Density-matrix bounds for NaNH₂ as the orbital space grows

The model geometry is Cs, with these bond lengths in Å: Na–N 2.08; each N–H 1.02. Angles: H1–N–H2 103°, H1–N–Na 124°. H(M) is the Coulomb Hamiltonian of 8 electrons in the 4 highest filled orbitals of restricted Hartree–Fock/def2-SVP and the first M − 4 of their MP2 natural virtual orbitals, with 6 inner orbitals (5 a′, 1 a″) kept full. This finite model is defined by its integrals in double precision, and its lower bounds say nothing about the continuum.

Orbitals (Cs labels; main atomic weights; outer means beyond the valence shells):
1 (a′): σ(N–H); N 2s 62%, H 1s 33%
2 (a″): σ(N–H); N 2p 57%, H 1s 43%
3 (a′): on N; N 2p 72%, N 2s 11%
4 (a′): N 2p
5 (a′): partly outer N p
6 (a′): σ*(Na–N, N–H); H 1s 21%, N 2p 18%, Na 3p 13%, non-valence 35%
7 (a″): σ*(N–H); H 1s 52%, N 2p 38%
8 (a′): σ*(Na–N, N–H); H 1s 33%, N 2s 21%, non-valence 26%
9 (a″), 10 (a′): outer
11 (a″), 12 (a′): outer N d

E(M) is its lowest singlet eigenvalue, in millihartree (mEh) from the Hartree–Fock determinant Φ, at −217.3299 hartree. How tight are the lower bounds at M = 5, 6, 7, 8, 9, 11 and 12, and does a bound for one space hold in the next?

Energy bounds are rounded outwards (lower ones down, upper ones up), and the tabulated MP2, CCSD and CCSD(T) energies towards E. The gaps and percentages that follow come from the printed numbers, and are rounded up where marked ≤.

⟨H⟩ is linear in the one- and two-electron density matrices (the moments), so its minimum under conditions that every state obeys is a lower bound, here certified in interval arithmetic. The minimizing moments are called the optimum. With annihilators a, occupations n = a†a and their total N, ⟨B†B⟩ ≥ 0 for any linear combination B of monomials aa (D), a†a† (Q) or a†a (G). For aaa (T1) or a†aa (T2), the three-electron terms cancel in ⟨B†B + BB†⟩ ≥ 0. The moments are spin-invariant, and obey the sum rules ⟨X(N − 8)⟩ = ⟨XS_z⟩ = 0 for X = 1 or a†a.

The MP2 occupations of orbitals 5 to 12 are 0.029, 0.025, 0.024, 0.016, 0.0079, 0.0062, 0.0050, 0.0048. Full CI gives the trial states Ψ, which are numerically exact.
M | determinants | totally symmetric singlet functions | distinct moments | E ≤
5 | C(5,4)² = 25 | 11 | 118 | −13.6077
6 | C(6,4)² = 225 | 65 | 237 | −39.7754
7 | C(7,4)² = 1,225 | 260 | 365 | −73.6693
8 | C(8,4)² = 4,900 | 924 | 616 | −110.899
9 | C(9,4)² = 15,876 | 2,688 | 918 | −120.33
11 | C(11,4)² = 108,900 | 16,430 | 1,969 | −145.82
12 | C(12,4)² = 245,025 | 35,585 | 2,778 | −158.4

Lower bounds, each with its gap over the correlation energy −E(M) and its seconds (– was not run):
M | DQ | DQG | DQG+T1 | DQG+T1+T2
5 | −13.6078 (≤ 0.00074%, 0.03) | −13.6078 (≤ 0.00074%, 0.08) | −13.6078 (≤ 0.00074%, 0.1) | −13.6078 (≤ 0.00074%, 0.2)
6 | −132.5 (233%, 0.07) | −40.441 (1.7%, 0.1) | −40.247 (1.2%, 0.2) | −39.8542 (0.20%, 1.0)
7 | −427 (480%, 0.09) | −76.19 (3.4%, 0.2) | −75.255 (2.2%, 0.4) | −73.8683 (0.27%, 2.4)
8 | −834 (652%, 0.2) | −123.66 (12%, 0.4) | −115.06 (3.8%, 1.1) | −111.344 (0.40%, 9.6)
9 | −911 (657%, 0.8) | −140.23 (17%, 1.3) | −127.48 (5.9%, 3.5) | –
11 | −1174 (705%, 3.7) | −173.8 (19%, 6.9) | −162.11 (11%, 15) | –
12 | −1273 (704%, 8.9) | −191.6 (21%, 14) | – | –
At M = 5 there are only two holes, for which Q is exact.

At M = 6 (moments are uncertified), the DQG optimum violates T1, for example on orbitals 3 [on N], 4 [N 2p], 5 [partly outer N p] and 6 [σ*(Na–N, N–H)]. Take B₁ = a₅↓a₅↑a₃↑, B₂ = a₆↑a₅↑a₄↓ and B₃ = a₆↓a₆↑a₃↑ (braces are anticommutators).
rounded mean of | Ψ | DQG
{B₁†, B₁} = n₃↑n₅↑n₅↓ + (1−n₃↑)(1−n₅↑)(1−n₅↓) = 1 − n₃↑ − n₅↑ − n₅↓ + n₃↑n₅↑ + n₃↑n₅↓ + n₅↑n₅↓ | 0.01087 | 0.01121
{B₂†, B₂} = n₄↓n₅↑n₆↑ + (1−n₄↓)(1−n₅↑)(1−n₆↑) | 0.00348 | 0.00356
{B₃†, B₃} = n₃↑n₆↑n₆↓ + (1−n₃↑)(1−n₆↑)(1−n₆↓) | 0.00170 | 0.00162
{B₁†, B₂} = [n₅↑ + (1−n₅↑)]a†₃↑a†₅↓a₆↑a₄↓ = a†₃↑a†₅↓a₆↑a₄↓ | −0.00579 | −0.00613
{B₁†, B₃} = [n₃↑ + (1−n₃↑)]a†₅↑a†₅↓a₆↓a₆↑ = a†₅↑a†₅↓a₆↓a₆↑ | 0.00159 | 0.00115
{B₂†, B₃} = −[n₆↑ + (1−n₆↑)]a†₄↓a†₅↑a₆↓a₃↑ = −a†₄↓a†₅↑a₆↓a₃↑ | −0.00134 | −0.00144
For B = B₁ + 2B₂ + B₃, the last column gives ⟨B†B + BB†⟩ = 0.01121 + 4×0.00356 + 0.00162 − 4×0.00613 + 2×0.00115 − 4×0.00144 = −0.00091, against 0.00115 in Ψ. Alone, this 3×3 block gives E ≥ −40.437, closing 0.6% of the gap.

At M = 6, the DQG optimum violates T2, for example on orbitals 3 [on N], 4 [N 2p], 5 [partly outer N p] and 6 [σ*(Na–N, N–H)]. Take B₁ = a†₃↓a₆↑a₄↑, B₂ = a†₆↓a₆↑a₅↑ and B₃ = a†₄↓a₆↑a₃↑.
rounded mean of | Ψ | DQG
{B₁†, B₁} = (1−n₃↓)n₄↑n₆↑ + n₃↓(1−n₄↑)(1−n₆↑) = n₃↓ − n₃↓n₄↑ − n₃↓n₆↑ + n₄↑n₆↑ | 0.01069 | 0.01084
{B₂†, B₂} = n₅↑n₆↑(1−n₆↓) + (1−n₅↑)(1−n₆↑)n₆↓ | 0.00347 | 0.00348
{B₃†, B₃} = n₃↑(1−n₄↓)n₆↑ + (1−n₃↑)n₄↓(1−n₆↑) | 0.00133 | 0.00115
{B₁†, B₂} = [n₆↑ + (1−n₆↑)]a†₄↑a†₆↓a₅↑a₃↓ = a†₄↑a†₆↓a₅↑a₃↓ | −0.00579 | −0.00613
{B₁†, B₃} = −[n₆↑ + (1−n₆↑)]a†₄↑a†₄↓a₃↓a₃↑ = −a†₄↑a†₄↓a₃↓a₃↑ | −0.00160 | −0.00135
{B₂†, B₃} = [n₆↑ + (1−n₆↑)]a†₄↓a†₅↑a₆↓a₃↑ = a†₄↓a†₅↑a₆↓a₃↑ | 0.00134 | 0.00144
For B = B₁ + 2B₂ − B₃, the last column gives ⟨B†B + BB†⟩ = 0.01084 + 4×0.00348 + 0.00115 − 4×0.00613 + 2×0.00135 − 4×0.00144 = −0.00167, against 0.00058 in Ψ. Alone, this 3×3 block gives E ≥ −40.425, closing 2.4% of the gap.

At M = 7, the DQG optimum violates T1, for example on orbitals 2 [σ(N–H)] and 7 [σ*(N–H)]. For B = a₇↑a₂↓a₂↑, {B†, B} = n₂↑n₂↓n₇↑ + (1−n₂↑)(1−n₂↓)(1−n₇↑) = 1 − n₂↑ − n₂↓ − n₇↑ + n₂↑n₂↓ + n₂↑n₇↑ + n₂↓n₇↑ has the mean 0.0011 in Ψ, but −0.0005 in that optimum. Alone, this inequality gives E ≥ −76.17, closing 0.8% of the gap.

At M = 7, the DQG optimum violates T2, for example on orbitals 2 [σ(N–H)], 3 [on N], 6 [σ*(Na–N, N–H)] and 7 [σ*(N–H)]. Take B₁ = a†₇↓a₇↑a₃↑ and B₂ = a†₆↓a₇↑a₂↑.
rounded mean of | Ψ | DQG
{B₁†, B₁} = n₃↑n₇↑(1−n₇↓) + (1−n₃↑)(1−n₇↑)n₇↓ = n₇↓ + n₃↑n₇↑ − n₃↑n₇↓ − n₇↑n₇↓ | 0.0068 | 0.0056
{B₂†, B₂} = n₂↑(1−n₆↓)n₇↑ + (1−n₂↑)n₆↓(1−n₇↑) | 0.0012 | −0.0003
{B₁†, B₂} = −[n₇↑ + (1−n₇↑)]a†₃↑a†₆↓a₇↓a₂↑ = −a†₃↑a†₆↓a₇↓a₂↑ | 0.0015 | 0.0020
The last column's −0.0003 for B₂ is already impossible, and the cross term makes it worse. For B = B₁ − 2B₂, ⟨B†B + BB†⟩ = 0.0056 − 4×0.0003 − 4×0.0020 = −0.0036, against 0.0056 in Ψ. Alone, this 2×2 block gives E ≥ −76.15, closing 1.6% of the gap.

The best bounds enclose the fall in E at each step. The last two columns name the first trial state that lies below the smaller space's lower bound.
step | at least | at most | undercuts DQG | undercuts DQ
5 → 6 | −13.6078 − (−39.7754) = 26.1676 | −13.6077 − (−39.8542) = 26.2465 | M = 6 | M = 6
6 → 7 | −39.8542 − (−73.6693) = 33.8151 | −39.7754 − (−73.8683) = 34.0929 | M = 7 | M = 11
7 → 8 | −73.8683 − (−110.899) = 37.0307 | −73.6693 − (−111.344) = 37.6747 | M = 8 | none here
8 → 9 | −111.344 − (−120.33) = 8.986 | −110.899 − (−127.48) = 16.581 | M = 11 | none here
9 → 11 | −127.48 − (−145.82) = 18.34 | −120.33 − (−162.11) = 41.78 | M = 11 | none here
11 → 12 | −162.11 − (−158.4) = −3.71, but 0 since the spaces are nested | −145.82 − (−191.6) = 45.78 | none here | none here
So a bound does not carry over: the best one for M = 5, 6, 7, 8 or 9 is provably false in the next space.

Floating-point approximations, and the side of E(M) on which the bounds put them:
M | MP2 | CCSD | CCSD(T)
5 | −9.4 above | −13.6077 undecided | −13.6077 undecided
6 | −33.7 above | −39.658 above | −39.684 above
7 | −69.6 above | −73.19 above | −73.32 above
8 | −104.0 above | −110.07 above | −110.29 above
9 | −112.7 above | −119.37 above | −119.69 above
11 | −137.4 above | −144.57 above | −145.07 above
12 | −149.3 above | −157.1 above | −157.7 above
With all 29 virtual orbitals, MP2 gives −193.6.